Spin-polarized electrons in the n = 3 Landau level at ν = 2/7 with Coulomb repulsion: bounds in the thermodynamic limit

Spin-polarized electrons are restricted to the n = 3 Landau level of the infinite plane, at filling ν = 2/7. In units of the magnetic length ℓ and e²/ℓ, the potential's Fourier transform is 2πf(q)/q with f = 1, the level's form factor is F(q) exp(−q²/4) with F = 1 − (3/2) q² + (3/8) q⁴ − (1/48) q⁶, and a uniform background cancels the q = 0 term. Bound e, the least energy per particle of a translation-invariant state.

Bounds are rounded outwards (lower ones down, upper ones up). Gaps come from the printed numbers.

A full level has the exchange energy −X, with X = ½∫ f F² exp(−q²/2) dq ≈ 0.35984 (rounded up), and uniform Hartree–Fock has e₀ = −νX ≈ −0.1028. Fourier components b_G of the local filling add Σ b_G² U(G)/(2ν), where U is the direct minus the exchange potential. These periodic states (the crystals are triangular), averaged over translations, bound e from above. Each shows its first shells with |b_G| > 0.002, with U at the unrounded G, and r collects the other shells and the rounding.
Stripes of wave number 0.9, G ≈ 0.90, 1.80, 2.70: e₀ + (7/4)·[2·0.249²·(−0.439) + 2·0.155²·(−0.341) + 2·0.046²·(−0.310) + r] ≤ −0.236, with r ≈ −0.004.
Electron crystal, G ≈ 1.44, 2.49, 2.88: e₀ + (7/4)·[6·0.170²·(−0.308) + 6·0.060²·(−0.322) + 6·0.036²·(−0.306) + r] ≤ −0.213, with r ≈ −0.0005.
Two-electron bubbles, G ≈ 1.02, 1.76, 2.04: e₀ + (7/4)·[6·0.163²·(−0.412) + 6·0.029²·(−0.336) + 6·0.004²·(−0.353) + r] ≤ −0.241, with r ≈ −0.012.
Three-electron bubbles, G ≈ 0.83, 1.44, 1.66: e₀ + (7/4)·[6·0.162²·(−0.434) + 6·0.024²·(−0.308) + 6·0.009²·(−0.324) + r] ≤ −0.2480, with r ≈ −0.01343.

The pair projector on relative angular momentum m has the Fourier transform 4π L_m(q²) exp(−q²/2), with Laguerre's L_m. A positive-definite interaction costs at least its Hartree energy less its self-energy, which for that projector is ν − (−1)^m per particle. Pairs with even m don't occur, so their energies can be changed freely, and the others can be lowered. So add any pair energies w_m with w_m ≤ 0 for odd m and P(q) = f F² + 2q Σ w_m L_m(q²) ≥ 0 for q ≥ 0. Then e ≥ −X − (5/7) Σ_even w_m + (9/7) Σ_odd w_m.
With w₀, …, w₈ = −0.054, 0, −0.0304, −0.0029, −0.026, −0.01, −0.0434, −0.0074, 0, Σ w_m L_m(x) = −0.1741 + 0.5357 x − 1.1015 x²/2! + 1.3339 x³/3! − 0.986 x⁴/4! + 0.4258 x⁵/5! − 0.0952 x⁶/6! + 0.0074 x⁷/7!, at x = q². An exact root count shows P ≥ 0, with local minima of 0.00012 at q ≈ 0.92, 0.00027 at q ≈ 2.17, 0.016 at q ≈ 3.24 and 3.7 at q ≈ 4.47. So e ≥ −0.35984 + (−5/7)·(−0.1538) + (9/7)·(−0.0203) ≥ −0.2761.

The table gives the best such bound, with w_m to six places, as more m are used, so its rows are separate certificates that can beat the more coarsely rounded working above. It also describes the dual optimum (uncertified): the rings where P = 0, which carry all its structure factor, and its pairs per particle in each channel, which would be 4/7 without correlations.
m ≤ | e ≥ | gap | first rings, q | pairs, m = 1, 3, … | time
0 | −0.3599 | 77% | – | – | 40 ms
2 | −0.3599 | 77% | – | – | 0.3 s
4 | −0.3599 | 77% | – | – | 90 ms
6 | −0.3599 | 77% | – | – | 0.1 s
8 | −0.2759 | 19% | 0.92, 2.17, 3.25 | 0.85, 0, 0, 0 | 0.2 s
12 | −0.2718 | 16% | 0.94, 2.09, 3.07 | 0.77, 0, 0, 0 | 0.4 s
20 | −0.2717 | 16% | 0.93, 2.08, 3.05 | 0.78, 0, 0, 0 | 0.7 s
32 | −0.2717 | 16% | 0.93, 2.08, 3.05 | 0.79, 0, 0, 0 | 1 s
So −0.2717 ≤ e ≤ −0.2480, with the lower bound from the row m ≤ 20, whose own certificate isn't printed. Gaps are shares of e₀ − (−0.2480) = 0.1452, and include the trial state's error.

Other fillings, with m ≤ 20:
ν | e ≥ | e ≤ | best state tried
1/6 | −0.2389 | −0.2165 | two-electron bubbles
1/4 | −0.2624 | −0.2405 | two-electron bubbles
1/3 | −0.2816 | −0.2566 | three-electron bubbles
2/5 | −0.2928 | −0.2624 | three-electron bubbles
1/2 | −0.3075 | −0.2795 | stripes of wave number 0.85